A moment bootstrap for the ionic Hubbard model on the three-leg ladder at n = 1

Spin-½ electrons move on an infinite one-dimensional lattice with sites A, B, C, D, E and F in each cell. Each cell's bonds, with the far end's cell offset in brackets, are of four types:
  α (legs): A–D, C–F, D–A(1), F–C(1)
  β (legs): B–E, E–B(1)
  γ (rungs): A–B, B–C
  δ (rungs): D–E, E–F
Coordination numbers are 3 for A, C, D and F, and 4 for B and E.

  H = −Σ_bonds t T_ij + Σ_sites [(U/2) q_i² + ε q_i],

with T_ij = Σ_σ (c†_iσ c_jσ + h.c.) and q_i = n_i − 1. Here t = 1 and U = 10; ε = 0.5 on A, C and E; ε = −0.5 on B, D and F. There is n = 1 electron per site, and e is the ground-state energy per site. Which families of operators raise the lower bound on e most?

Bounds on e are rounded outwards (lower ones down, upper ones up). Gaps and percentages come from the rounded bounds.

For any operators O_a, the matrix ⟨O_a† O_b⟩ is positive semidefinite. The expectation values (moments) of a ground state averaged over the symmetries of H, particle–hole included, obey this. So the least energy of all symmetric moments that do, and that have the given density, is a lower bound, which a sum of squares certifies. Sites are named by position, so B1 is site B of cell 1. The equations of motion
  [c↑(A1), H] = −[c↑(D0) + c↑(B1) + c↑(D1)] + 0.5 c↑(A1) + 10(n↓(A1) − ½) c↑(A1),
  [c↑(B1), H] = −[c↑(E0) + c↑(A1) + c↑(C1) + c↑(E1)] − 0.5 c↑(B1) + 10(n↓(B1) − ½) c↑(B1),
  [c↑(D0), H] = −[c↑(A0) + c↑(E0) + c↑(A1)] − 0.5 c↑(D0) + 10(n↓(D0) − ½) c↑(D0)
suggest which O to try.

Positive density matrices on single bonds, kept throughout, give e ≥ −1.6742. At that optimum the amplitudes g = ⟨c†_i↑ c_j↑⟩ around site B have Σg² = 4 × 0.4006² ≈ 0.642, above Pauli's limit ⟨n↑⟩(1 − ⟨n↑⟩) = 0.515 × 0.485 ≈ 0.250. Operators are taken from windows: those of radius 0 to 5, counted in bonds, around the sites A0 D0 hold 2, 6, 12, 18, 24 and 30 sites. Taking as O every c_i and c†_i in the largest window gives −1.2117. That optimum has Σg² = 2 × 0.218² + 2 × 0.217² ≈ 0.189. The site is empty, spin up, spin down or doubly occupied with probabilities 0.020, 0.475, 0.475 and 0.030, for which Cauchy–Schwarz allows 0.475(√0.020 + √0.030)² ≈ 0.047, so no state has these moments. Adding b_iσ = (2n_i,−σ − 1)c_iσ gives −0.5488. With windows of radius 0, 1, 2, 3 and 5 this bound is −1.6742, −0.6624, −0.5523, −0.5493 and −0.5488.

Upper bounds come from trial states. Uncorrelated sites, filled at random so as to minimize just the on-site terms, have energy 0. A Hartree–Fock state (local spins up to 0.47, hardly any net spin) gives e ≤ −0.3233. Matrix-product states of bond dimension 16, 40 and 100 give e ≤ −0.3445, −0.3731 and −0.3794. A gap is the distance from a lower bound to −0.3794, relative to the energy 0.3794 gained over the uncorrelated sites.

Each round now tries every remaining family and keeps the best. One-site operators fill the window of radius 2, and the others that of radius 1, which has 6 bonds. Here a pair i, j is a bond; a triple i, j, k is any three connected sites; l is two bonds from i; S is the spin. Adjoints and all spin components are included. The 4-site ρ is the density matrix of the sites A0 B0 D0 E0. A ground state also has ⟨[H, O]⟩ = 0, which is tried for number-conserving O of low degree whose equation needs no new moments. Each entry is the rise of the rounded lower bound, in percent of the distance 0.1694 from −0.5488 to the upper bound, and 0 stands for anything under 0.05.
family | new moments at first | round 1 | round 2 | round 3 | round 4 | round 5 | round 6
{n_i, n_i², S_i, c†_i c_j} | 144 | 0 | 0 | 0 | 0 | 0.1 | 0
{c_i c_i, c_i c_j} | 49 | 0 | 0 | 0 | 0 | 0.2 | 0
q_i c_j | 198 | 8.7 | 0.6 | 0.7 | kept | kept | kept
S_i c_j | 213 | 45.7 | kept | kept | kept | kept | kept
c†_i c_j c_j | 197 | 1.9 | 0.5 | 0.6 | 1.5 | kept | kept
S_i S_j | 17 | 0 | 0 | 0 | 0 | 0 | 0
q_i q_j | 9 | 0 | 0 | 0 | 0 | 0 | 0
q_i b_j | 198 | 8.6 | 0.1 | 0.2 | 0.4 | 0.2 | 0.1
c_i c_j c_k | 118 | 0 | 0 | 0 | 0 | 0 | 0
S_i c_l | 235 | 14.8 | 8.4 | kept | kept | kept | kept
4-site ρ | 478 | 0 | 2.9 | 0.1 | 0.5 | 0.8 | 0.5
⟨[H, O]⟩ = 0 | 0 | 0 | 1.9 | 0.4 | 0.4 | 3.1 | kept
Once S_i c_j is in, the gain from 4-site ρ grows from 0% to 2.9%. Once c†_i c_j c_j is in, the gain from ⟨[H, O]⟩ = 0 grows from 0.4% to 3.1%. Most of what q_i b_j offered in round 1 is also supplied by S_i c_j. Most of what q_i c_j offered in round 1 is also supplied by S_i c_j.

In the ladder each row adds to those above it. The last columns are some uncertified means at one optimum. Sums and limits use their unrounded values.
added | moments | largest matrix | seconds for this solve alone | lower bound | gap | q_i² on A and C | T_ij on α | T_ij on β | T_ij on γ | T_ij on δ | Σg² | its Cauchy–Schwarz limit
bonds only | 30 | 4 | <0.1 | −1.6742 | 341% | 0.202 | 1.603 | 1.603 | 1.603 | 1.603 | 0.642 | 0.161
c_i | 68 | 30 | <0.1 | −1.2117 | 219% | 0.055 | 0.904 | 0.870 | 0.869 | 0.869 | 0.189 | 0.047
b_i | 154 | 60 | 0.1 | −0.5488 | 45% | 0.074 | 0.595 | 0.526 | 0.544 | 0.544 | 0.072 | 0.079
S_i c_j | 367 | 72 | 0.2 | −0.4714 | 24% | 0.076 | 0.537 | 0.523 | 0.496 | 0.496 | 0.065 | 0.078
S_i c_l | 621 | 84 | 0.4 | −0.4571 | 20% | 0.074 | 0.520 | 0.508 | 0.481 | 0.481 | 0.061 | 0.077
q_i c_j | 866 | 96 | 0.7 | −0.4559 | 20% | 0.074 | 0.521 | 0.507 | 0.478 | 0.478 | 0.061 | 0.077
c†_i c_j c_j | 1138 | 108 | 1 | −0.4533 | 19% | 0.073 | 0.519 | 0.503 | 0.475 | 0.475 | 0.060 | 0.076
⟨[H, O]⟩ = 0 | 1138 | 108 | 1 | −0.4481 | 18% | 0.076 | 0.534 | 0.473 | 0.479 | 0.479 | 0.057 | 0.075
4-site ρ | 1502 | 108 | 4 | −0.4472 | 18% | 0.076 | 0.534 | 0.472 | 0.474 | 0.474 | 0.056 | 0.075
all the others at once | 1995 | 120 | 8 | −0.4456 | 17% | 0.076 | 0.536 | 0.471 | 0.470 | 0.470 | 0.055 | 0.074
A spin with four neighbours has Σ_j S_i·S_j ≥ −1.5. In the row '4-site ρ', site B holds a spin with probability 0.918, which allows −1.377, yet the sum is −1.394. The later rows respect this to 0.01 at that site.

From the bound −0.4472 after round 6, leaving out c_i costs 0.1605; b_i costs 0.1428; S_i c_j costs 0.0444; c†_i c_j c_j costs 0.0069; q_i c_j costs 0.0062; S_i c_l costs 0.0051; ⟨[H, O]⟩ = 0 costs 0.0047; 4-site ρ costs 0.0009.

The gap 0.0662 of the best bound splits among the terms of H by the difference of their uncertified means:
term | coefficient per site | mean in the bound | in the best trial state | part of the gap
q_i² on A and C | 5/3 | 0.0761 | 0.0630 | −0.0218
q_i² on B | 5/6 | 0.0812 | 0.0748 | −0.0053
q_i² on D and F | 5/3 | 0.0761 | 0.0630 | −0.0218
q_i² on E | 5/6 | 0.0812 | 0.0748 | −0.0053
T_ij on α bonds | −2/3 | 0.5363 | 0.4490 | 0.0582
T_ij on β bonds | −1/3 | 0.4706 | 0.3876 | 0.0277
T_ij on γ bonds | −1/3 | 0.4702 | 0.4201 | 0.0167
T_ij on δ bonds | −1/3 | 0.4702 | 0.4201 | 0.0167
Four smaller terms, not listed, make up 0.0010. These approximate parts add up to 0.0661.

Result: −0.4456 ≤ e ≤ −0.3794, a gap of 17%. The best mean-field energy found, −0.3233, is too high by 0.0561 to 0.1223.